A one-dimensional cluster A₂B₂ with contact forces

The real line holds two bosons A of mass 4 and two bosons B of mass 3. H = Σpᵢ²/2mᵢ + Σgᵢⱼδ(xᵢ − xⱼ) over six pairs (ħ = 1), where g(AA) = 1, g(AB) = −1 and g(BB) = −1. Is A₂B₂ stable, and where is the bottom E of its spectrum?

Decimal bounds, including those on the margin of stability, are rounded outwards (lower ones down, upper ones up). Percentages come from the printed bounds.

A pair of reduced mass μ has the cusp exp(−κ|x|), with κ = −μg: κ(AA) = −1 × 2 = −2, κ(AB) = 1 × 12/7 = 12/7 and κ(BB) = 1 × 3/2 = 3/2. So AB is bound at −½ × 12/7 × 1 = −6/7 and B₂ is bound at −½ × 3/2 × 1 = −3/4.

Hall–Post: the internal kinetic energy is the sum of the pairs' relative ones with weights (mᵢ + mⱼ)/14, and each weight divides that pair's energy. Dropping the AA repulsion leaves E ≥ −4 × (6/7)/(1/2) − (3/4)/(3/7) = −241/28 ≥ −8.6072.

Barta: E is at least the least Hψ/ψ of any positive ψ. The product ψ of the six cusps cancels every δ, and decays in each gap at the rate a = Σκ of the pairs spanning it. With vᵢ = −∂ᵢ ln ψ/mᵢ, the four orderings up to reflection have
ordering | a | v | Hψ/ψ = −Σ½mv² | probability
AABB | 10/7, 48/7, 69/14 | −5/14, −19/14, 9/14, 23/14 | −25/98 − 361/98 − 243/392 − 1587/392 = −241/28 | 0.1295
ABAB | 10/7, 41/14, 69/14 | −5/14, −1/2, −1/2, 23/14 | −25/98 − 3/8 − 1/2 − 1587/392 = −145/28 | 0.3033
ABBA | 10/7, 41/14, 10/7 | −5/14, −1/2, 1/2, 5/14 | −25/98 − 3/8 − 3/8 − 25/98 = −247/196 | 0.5232
BAAB | 69/14, 41/14, 69/14 | −23/14, 1/2, −1/2, 23/14 | −1587/392 − 1/2 − 1/2 − 1587/392 = −1783/196 | 0.0440
The least value, in BAAB, proves E ≥ −1783/196 ≥ −9.0970. The probabilities go as 1/Πa, halved for ABBA and BAAB with no separate mirror image, and averaging with their unrounded values gives E ≤ −3.7448.

The v need not be a gradient. Squaring ∂ᵢ + mᵢvᵢ proves E ≥ −max Σ½mv² whenever the separation speeds of two neighbours, before and after their exchange, add up to at least −2g: −2 for AA, 2 for AB and 2 for BB. The optimum rounds to this, with v reversed and negated in mirror images.
ordering | v | Σ½mv²
AABB | −0.11, −1.11, 0.31, 1.31 | 5.2067
ABAB | −0.83, −0.51, 0.07, 1.51 | 5.1979
ABBA | −1.06, −0.5, 0.5, 1.06 | 5.2444
BAAB | −1.18, 0.5, −0.5, 1.18 | 5.1772
In ABAB, for instance, AB has 0.32 + 1.68 = 2 with BAAB, BA has 0.58 + 1.42 = 2 with AABB and AB has 1.44 + 0.56 = 2 with ABBA. Hence E ≥ −5.2444.

For an upper bound, let the rate in a gap depend freely on the two groups that it separates: a = 2.8 for A–AB₂, 4.5 for B–A₂B, 6.3 for A₂–B₂ and 4.1 for AB–AB.
ordering | probability | v | Σ½mv² | contacts Σga
AABB | 0.2353 | −0.7, −0.875, 0.6, 1.5 | 6.426 | 2.8 − 6.3 − 4.5 = −8
ABAB | 0.3616 | −0.7, −13/30, −0.1, 1.5 | 4.657 | −2.8 − 4.1 − 4.5 = −11.4
ABBA | 0.2906 | −0.7, −13/30, 13/30, 0.7 | 2.523 | −2.8 − 4.1 − 2.8 = −9.7
BAAB | 0.1125 | −1.5, 0.1, −0.1, 1.5 | 6.790 | −4.5 + 4.1 − 4.5 = −4.9
The unrounded entries give E ≤ −4.6814, and sums of 3, 8 and 24 such functions, with identical particles told apart and then symmetrized, give −4.7865, −4.8265 and −4.8398 (1.5 s).

Against E ≤ −4.8398, relative gaps are 78% for Hall–Post, 88% for Barta and 7.6% for the unrounded v, whose bound is −5.2060 (10 ms). Dropping the AA repulsion lowers that to −6.244. Uncertified, the optimum's multipliers (and the trial state) give probability 0.334 (0.372) to ABAB, 0.331 (0.265) to AABB and 0.180 (0.248) to ABBA, the trial state's three likeliest orderings, while ⟨δ⟩ is 0.38 (0.94) for AA, 2.12 (2.08) for AB and 2.33 (2.29) for BB.

The same bound on the fragments gives thresholds of at least −3.2853 for A + AB₂, −12/7 for AB + AB, at least −1.6021 for B + A₂B and −3/4 for A₂ + B₂. So A₂B₂ is stable, by at least 1.5545, or about 32% of |E|.